Relaxation rate of a birth–death process with stimulated and spontaneous emission

A count n = 0, 1, 2, … rises by one at rate b(n) = 4n/(n + 5) + (n + 1) (saturating self-activation + stimulated and spontaneous emission) and falls by one at rate d(n) = 0.2n(n − 1) + 16n/(n + 2) (pairwise competition + Michaelis–Menten removal). Bound the generator's gap Δ, with no cut-off on n.

Bounds are rounded outwards (lower ones down, upper ones up), and the constant B in Hardy's inequality is rounded up. Percentages come from the printed bounds.

For any observable f, the differences f(n+1) − f(n) decay under a tridiagonal matrix whose row n is −d(n), a(n) = b(n) + d(n+1), −b(n+1). Constants drop out, so its lowest level is Δ. A positive trial vector with successive ratios v(n) gives Chen's Barta-type bound Δ ≥ inf κ(n), κ = a(n) − d(n)/v(n−1) − b(n+1)v(n).
With v = 1, κ = (2n⁵ + 27n⁴ + 102n³ + 37n² + 540n + 3300)/[5(n + 5)(n + 6)(n + 2)(n + 3)], and runs 11/3, 1.59, 73/70, 89/90, 1.14, 107/77, …. Its least value is at n = 3, so Δ ≥ 89/90.
With v = 5/4, κ = (4n⁶ + 75n⁵ + 610n⁴ + 2845n³ + 6706n² + 17480n + 54000)/[100(n + 5)(n + 6)(n + 2)(n + 3)], and runs 3, 1.621, 1.348, 1.454, 1.753, 2.180, …. Its least value is at n = 2, so Δ ≥ 1.34.

From π(n+1)/π(n) = b(n)/d(n+1), the equilibrium π runs 0.777, 0.146, 0.046, 0.018, 0.0075, 0.0033, …, with median 0. Hardy's inequality gives Δ ≥ 1/(4B), where B is the largest product of a tail's probability and the resistance Σ1/(πb) between it and the median. From the unrounded π, the largest is 0.0773 × 3.86 for n ≥ 2. So Δ ≥ 1/(4 × 0.299) ≥ 0.836.

To force κ ≥ x, take p(n) = b(n+1)v(n) from the pivots p(n) = a(n) − x − b(n)d(n)/p(n−1). Long values of b, d and a are shown to five digits, but used unrounded:
n | b | d | a | p at x = 2.08, rounded down | at 2.09, up
0 | 1 | 0 | 19/3 | 4.253 | 4.244
1 | 8/3 | 16/3 | 166/15 | 5.642 | 5.626
2 | 29/7 | 8.4 | 523/35 | 6.694 | 6.668
3 | 5.5 | 10.8 | 557/30 | 7.613 | 7.569
4 | 61/9 | 196/15 | 1399/63 | 8.493 | 8.416
5 | 8 | 108/7 | 26 | 9.387 | 9.245
6 | 101/11 | 18 | 30.026 | 10.33 | 10.06
7 | 31/3 | 938/45 | 103/3 | 11.4 | 10.84
8 | 149/13 | 24 | 38.952 | 12.74 | 11.49
9 | 88/7 | 1512/55 | 922/21 | – | 11.74
10 | 41/3 | 94/3 | 1919/39 | – | 10.64
11 | 14.75 | 462/13 | 7681/140 | – | 3.509
12 | 269/17 | 1404/35 | 60.890 | – | −122
As p(8) ≥ b(9), continue with v = 1. Then κ(9 + j) − 2.08 ≥ (10j⁵ + 533j⁴ + 10766j³ + 99997j² + 401454j + 462360)/[25(j + 11)(j + 12)(j + 15)(j + 14)] ≥ 0, so Δ ≥ 2.08. The pivot −122 shows that a finite block has a level at or below 2.09, so Δ ≤ 2.09.

The same two tests, with x optimized:
pivots kept | tail v | Δ ≥ | Δ ≤ | width over the best upper bound | seconds
2 | 11/9 | 1.34 | 4.25 | 139% | 0.3
5 | 8/7 | 1.997 | 2.54 | 26% | 0.3
7 | 51/50 | 2.073 | 2.24 | 8.0% | 0.3
10 | 1 | 2.0841 | 2.105 | 1.0% | 0.3
12 | 1 | 2.08607 | 2.0898 | 0.18% | 0.3
15 | 1 | 2.08649 | 2.08666 | 0.0081% | 0.3
17 | 1 | 2.08650 | 2.08653 | 0.0014% | 0.3

So 2.08650 ≤ Δ ≤ 2.08653, a width of 0.0014% of the upper bound. Hardy reaches 40% of that bound, and v = 5/4 reaches 64%. The test function n has ⟨b⟩/Var n ≈ 1.56/0.685, about 1.09 times that bound (uncertified).